Sturmian bounds for Li₂H₄⁹⁺ as a piece of the triangular lattice

Nuclei 1–6, of charges 1, 3, 3, 1, 1, 1, are fixed in the xy plane at (0,0), (0,2), (1,1), (2,0), (2,2) and (3,3), with x in units of 0.25 and y in units of 0.25√3. An electron in ℝ³, at distances r₁, …, r₆ from them, has H = −½Δ − 1/r₁ − 3/r₂ − 3/r₃ − 1/r₄ − 1/r₅ − 1/r₆ in atomic units. We enclose its ground energy E.

Bounds are rounded outwards (lower ones down, upper ones up), and the ratios Mv/v up for E's lower bound and down for its upper one. Gaps and percentages of −E come from the printed bounds.

The point group is Cs, and no two sites are equivalent. The table gives the distances Rᵢⱼ, the potential of the other charges Zⱼ, and ⟨H⟩ (rounded up) in each nucleus's own 1s orbital. Distances, overlaps and matrices are shown rounded, but used unrounded.
site | to 1 | to 2 | to 3 | to 4 | to 5 | to 6 | Σ Zⱼ/Rᵢⱼ | 1s energy
1 | 0 | 0.866 | 0.5 | 0.5 | 1 | 1.5 | 13.1 | −7.71
2 | 0.866 | 0 | 0.5 | 1 | 0.5 | 0.866 | 11.3 | −14.7
3 | 0.5 | 0.5 | 0 | 0.5 | 0.5 | 1 | 13.0 | −15.9
4 | 0.5 | 1 | 0.5 | 0 | 0.866 | 1.32 | 12.9 | −7.67
5 | 1 | 0.5 | 0.5 | 0.866 | 0 | 0.5 | 16.2 | −8.27
6 | 1.5 | 0.866 | 1 | 1.32 | 0.5 | 0 | 9.89 | −7.11
Site 3 gives E ≤ −15.9, and merging all 10 units of charge gives E ≥ −50.

In the inner product of −½Δ + k²/2, k/rᵢ = Σₙ Pᵢₙ/n, where Pᵢₙ projects on the n² Sturmians of shell n about site i (hydrogen orbitals, all with exponent k). So H ≥ −k²/2 exactly when K = Σ ZᵢPᵢₙ/n is at most k (Birman–Schwinger). Past shell N, replacing 1/n by 1/(N+1) raises K and gives a lower bound on E, while replacing it by 0 gives an upper bound. As Σₙ Pᵢₙ = 1, either leaves a finite matrix.

For N = 1, K ≤ 5 + ½Σ ZᵢPᵢ₁, and that sum's nonzero eigenvalues are those of Mᵢⱼ = S(Rᵢⱼ)Zⱼ, with the overlap S(R) = (1+kR)e^(−kR). For a positive v, the top one lies between the least and greatest (Mv)ᵢ/vᵢ (Collatz–Wielandt). At k = 6.9, S(0.5) = 0.141, S(0.866) = 0.018, S(1) = 0.0080, S(1.32) = 0.0011 and the rest are under 0.0005. Here are M and a v:
M | 1 | 2 | 3 | 4 | 5 | 6 | v | Mv/v
1 | 1 | 0.053 | 0.424 | 0.141 | 0.008 | <0.001 | 1 | 2.104
2 | 0.018 | 3 | 0.424 | 0.008 | 0.141 | 0.018 | 2 | 3.517
3 | 0.141 | 0.424 | 3 | 0.141 | 0.141 | 0.008 | 2 | 3.640
4 | 0.141 | 0.024 | 0.424 | 1 | 0.018 | 0.001 | 1 | 2.056
5 | 0.008 | 0.424 | 0.424 | 0.018 | 1 | 0.141 | 1 | 2.863
6 | <0.001 | 0.053 | 0.024 | 0.001 | 0.141 | 1 | 1 | 1.297
So K ≤ 5 + 3.640/2 ≤ 6.9, and E ≥ −23.805.
For the upper bound, K ≥ Σ ZᵢPᵢ₁. At k = 4.4, S(0.5) = 0.355, S(0.866) = 0.106, S(1) = 0.066, S(1.32) = 0.020 and S(1.5) = 0.010. Here are M and a v:
M | 1 | 2 | 3 | 4 | 5 | 6 | v | Mv/v
1 | 1 | 0.319 | 1.064 | 0.355 | 0.066 | 0.010 | 4 | 4.837
2 | 0.106 | 3 | 1.064 | 0.066 | 0.355 | 0.106 | 9 | 4.518
3 | 0.355 | 1.064 | 3 | 0.355 | 0.355 | 0.066 | 10 | 4.466
4 | 0.355 | 0.199 | 1.064 | 1 | 0.106 | 0.020 | 4 | 4.631
5 | 0.066 | 1.064 | 1.064 | 0.106 | 1 | 0.355 | 6 | 4.601
6 | 0.010 | 0.319 | 0.199 | 0.020 | 0.355 | 1 | 2 | 4.556
So K reaches 4.466 ≥ 4.4, and E ≤ −9.68.

More shells, with k tuned, give these bounds in interval arithmetic. Only functions invariant under Cs are needed, as the ground state is positive.
N | functions | tail 10/(N+1) | lower | upper | gap/(−E) | time
1 | 6 | 5 | −22.9 | −9.9 | 75% | 40 ms
2 | 24 | 10/3 | −18.7 | −14.1 | 26% | 30 ms
3 | 60 | 5/2 | −17.9 | −16.2 | 9.7% | 30 ms
4 | 120 | 2 | −17.63 | −17.03 | 3.4% | 50 ms
6 | 336 | 10/7 | −17.53 | −17.36 | 0.97% | 0.1 s
8 | 720 | 10/9 | −17.495 | −17.425 | 0.40% | 0.6 s
11 | 1716 | 5/6 | −17.481 | −17.449 | 0.18% | 4.1 s
From N = 6 to 11 the gap falls like N^−2.8. The upper bound passes site 3's −15.9 by N = 3. An uncertified Ritz calculation in 312 Gaussians gives −17.468.

A cut only misprices the weight beyond it. Here, uncertified, are the N = 11 trial state's weights ⟨Pᵢₙ⟩ in percent, the Gaussians' ⟨1/rᵢ⟩ = −∂E/∂Zᵢ, and the same derivative of the N = 2 lower bound.
site | n=1 | 2 | 3 | 4 | 5 | 6 | n>6 | ⟨1/rᵢ⟩ | at N=2
1 | 6.5 | 27.9 | 38.2 | 17.3 | 4.7 | 1.9 | 3.5 | 1.62 | 1.88
2 | 41.0 | 36.3 | 16.5 | 3.0 | 1.3 | 0.6 | 1.3 | 2.74 | 3.25
3 | 62.5 | 28.0 | 6.9 | 0.9 | 0.6 | 0.3 | 0.8 | 3.29 | 3.70
4 | 5.5 | 24.8 | 36.9 | 19.8 | 6.1 | 2.5 | 4.4 | 1.54 | 1.83
5 | 19.0 | 45.5 | 27.2 | 3.6 | 1.8 | 0.8 | 2.1 | 2.17 | 2.31
6 | 0.8 | 7.4 | 25.8 | 34.5 | 16.6 | 5.8 | 9.1 | 1.12 | 1.61
So ⟨−½Δ⟩ ≈ −17.47 + 1.62 + 3×2.74 + 3×3.29 + 1.54 + 2.17 + 1.12 ≈ 7.1. Cutting only some sites from 8 shells to 2 drops the lower bound from −17.50 to −17.85 for {6} (2.0% of −E), −17.67 for {4} (0.97%), −17.64 for {1} (0.80%), −17.63 for {2} (0.75%), −17.56 for {3} (0.34%) and −17.55 for {5} (0.29%).

Changing the charge of {3}, at N = 8:
charge | E
0.75 | [−11.467, −11.410]
1.5 | [−13.217, −13.163]
2.25 | [−15.201, −15.145]
3 | [−17.495, −17.425]
3.75 | [−20.19, −20.07]
4.5 | [−23.35, −23.16]
E is concave in it, with slope −⟨1/r₃⟩. So the chords from 3 to 2.25 and 3.75 prove 2.9 ≤ ⟨1/r₃⟩ ≤ 3.69.